Charge transfer with three strictly correlated electrons on 7 sites of a square lattice

A finite lattice model has three electrons, at most one per site. The sites are A (0,0), B (1,1), C (4,0), D (5,0), E (4,1), F (4,2), G (5,2):

  A       C D
    B     E
          F G

The Coulomb pair energy 36/r is rounded to w = 36, 25, 18, 16, 12, 11, 9, 9, 8, 7, 7 at squared distances r² = 1, 2, 4, 5, 9, 10, 16, 17, 20, 25, 29. For 0 ≤ x ≤ 0.7 the mean occupations are ρ = A x, B 0.6, C 0.8 − x, D 0.8 − x, E 0.7 − x, F x, G 0.1 + x. A plan is a mixture of configurations (lists of occupied sites) with these means, and V(x) is the least mean repulsion of any plan.

The pair energies are
   B  C  D  E  F  G
A 25  9  7  9  8  7
B    11  9 12 11  9
C       36 36 18 16
D          25 16 18
E             36 25
F                36

Lower bounds. For a potential u on the sites, let c be the least of repulsion minus summed u over the 35 configurations. Averaging over a plan gives V(x) ≥ c + Σ u_i ρ_i(x), a line of slope u_A + u_F + u_G − u_C − u_D − u_E. Each u below is optimal at the stated x, and a configuration that attains c is in brackets.
1. At x = 0, u = (0, 5, 56, 43, 46, 19, 19) has c = 54 − 102 = −48 (ACE) and Σuρ = 116.3 − 107x, so V ≥ 68.3 − 107x.
2. At x = 0.7, u = (8, 13, 3, 0, 13, 23, 20) has c = 44 − 44 = 0 (ABF) and Σuρ = 21.3 + 35x, so V ≥ 21.3 + 35x.
3. Lines 1 and 2 cross at x ≈ 0.33, where u = (0, 5, 31, 27, 41, 31, 27) has c = 35 − 62 = −27 (ACF) and Σuρ = 80.8 − 41x, so V ≥ 53.8 − 41x.
4. Lines 1 and 3 cross at x ≈ 0.22, where u = (0, 5, 48, 35, 46, 27, 23) has c = 54 − 94 = −40 (ACE) and Σuρ = 103.9 − 79x, so V ≥ 63.9 − 79x.
5. Lines 2 and 3 cross at x ≈ 0.43, where u = (0, 5, 4, 0, 14, 4, 0) has c = 46 − 19 = 27 (ABE) and Σuρ = 16 − 14x, so V ≥ 43 − 14x.
6. Lines 1 and 4 cross at x ≈ 0.16, where u = (0, 5, 52, 39, 42, 19, 19) has c = 54 − 94 = −40 (ACE) and Σuρ = 107.1 − 95x, so V ≥ 67.1 − 95x.
7. Lines 3 and 4 cross at x ≈ 0.27, where u = (0, 5, 39, 35, 41, 31, 27) has c = 35 − 70 = −35 (ACF) and Σuρ = 93.6 − 57x, so V ≥ 58.6 − 57x.
8. Lines 2 and 5 cross at x ≈ 0.44, where u = (8, 13, 4, 0, 14, 12, 8) has c = 46 − 35 = 11 (ABE) and Σuρ = 21.6 + 10x, so V ≥ 32.6 + 10x.
9. Lines 4 and 7 cross at x ≈ 0.24, where u = (0, 5, 44, 35, 46, 31, 27) has c = 35 − 75 = −40 (ACF) and Σuρ = 101.1 − 67x, so V ≥ 61.1 − 67x.
10. Lines 2 and 8 cross at x ≈ 0.45, where u = (8, 13, 4, 0, 14, 24, 20) has c = 44 − 45 = −1 (ABF) and Σuρ = 22.8 + 34x, so V ≥ 21.8 + 34x.

Upper bounds. At both ends, and wherever the highest line changes, a plan attains it:
x = 0: 0.3 CDE + 0.2 BCD + 0.2 BCE + 0.2 BDE + 0.1 CDG costs 0.3·97 + 0.2·56 + 0.2·59 + 0.2·46 + 0.1·70 = 68.3.
Lines 1 and 6, x = 1.2/12 = 0.1: 0.3 BCE + 0.2 BDE + 0.2 CDG + 0.1 ADE + 0.1 BCD + 0.1 CDF costs 0.3·59 + 0.2·46 + 0.2·70 + 0.1·41 + 0.1·56 + 0.1·70 = 57.6.
Lines 6 and 4, x = 3.2/16 = 0.2: 0.3 BCG + 0.2 ADE + 0.2 BDE + 0.2 CDF + 0.1 BCE costs 0.3·36 + 0.2·41 + 0.2·46 + 0.2·70 + 0.1·59 = 48.1.
Lines 4 and 9, x = 2.8/12 = 7/30: 0.3 BCG + 7/30 ADE + 0.2 BDE + 2/15 CDF + 0.1 BCF + 1/30 CEG costs 0.3·36 + (7/30)·41 + 0.2·46 + (2/15)·70 + 0.1·40 + (1/30)·77 = 682/15.
Lines 9 and 7, x = 2.5/10 = 0.25: 0.3 BCG + 0.25 ADE + 0.15 BCF + 0.15 BDE + 0.1 CDF + 0.05 DEG costs 0.3·36 + 0.25·41 + 0.15·40 + 0.15·46 + 0.1·70 + 0.05·68 = 44.35.
Lines 7 and 3, x = 4.8/16 = 0.3: 0.3 ADE + 0.3 BCG + 0.2 BCF + 0.1 BDF + 0.1 DEG costs 0.3·41 + 0.3·36 + 0.2·40 + 0.1·36 + 0.1·68 = 41.5.
Lines 3 and 5, x = 10.8/27 = 0.4: 0.3 BCG + 0.2 AEG + 0.2 BDF + 0.1 ADE + 0.1 ADF + 0.1 BCF costs 0.3·36 + 0.2·41 + 0.2·36 + 0.1·41 + 0.1·31 + 0.1·40 = 37.4.
Lines 5 and 8, x = 10.4/24 = 13/30: 0.3 BCG + 7/30 AEG + 0.2 BDF + 1/6 ADF + 1/15 BCF + 1/30 ABE costs 0.3·36 + (7/30)·41 + 0.2·36 + (1/6)·31 + (1/15)·40 + (1/30)·46 = 554/15.
Lines 8 and 10, x = 10.8/24 = 0.45: 0.3 BCG + 0.25 AEG + 0.2 BDF + 0.15 ADF + 0.05 ABF + 0.05 BCF costs 0.3·36 + 0.25·41 + 0.2·36 + 0.15·31 + 0.05·44 + 0.05·40 = 37.1.
Lines 10 and 2, x = 0.5: 0.3 BCG + 0.2 ADF + 0.2 AEG + 0.1 ABF + 0.1 BDF + 0.1 BFG costs 0.3·36 + 0.2·31 + 0.2·41 + 0.1·44 + 0.1·36 + 0.1·56 = 38.8.
x = 0.7: 0.3 AFG + 0.2 ABG + 0.2 BFG + 0.1 ABF + 0.1 ADF + 0.1 BCG costs 0.3·51 + 0.2·41 + 0.2·56 + 0.1·44 + 0.1·31 + 0.1·36 = 45.8.
Mixing neighbouring plans attains it in between, so V is exact throughout. Its greatest sag below its end-to-end chord is 18.04, and relative to that the largest gap was 41% with 2 lines, 9.7% with 3, 4.1% with 4, 3.8% with 5, 3.0% with 6, 1.3% with 7, 0.50% with 8 and 0.27% with 9.

At a kink two potentials are optimal, so their difference stops a combination of counts n from fluctuating:
x | slope | in every optimal plan
0.1 | −107 → −95 | n(CDE) = 2
0.2 | −95 → −79 | 3n(F) + 2n(EG) + n(AB) = 3, and also n(ABF) = 1
7/30 | −79 → −67 | n(FG) − n(C) = 0
0.25 | −67 → −57 | n(CE) = 1
0.3 | −57 → −41 | n(CD) = 1
0.4 | −41 → −14 | n(AB) = 1
13/30 | −14 → 10 | n(CDE) = 1
0.45 | 10 → 34 | n(FG) = 1
0.5 | 34 → 35 | n(CEF) = 1
For any bias b between −41 and −14, V(x) − bx is least at x = 0.4.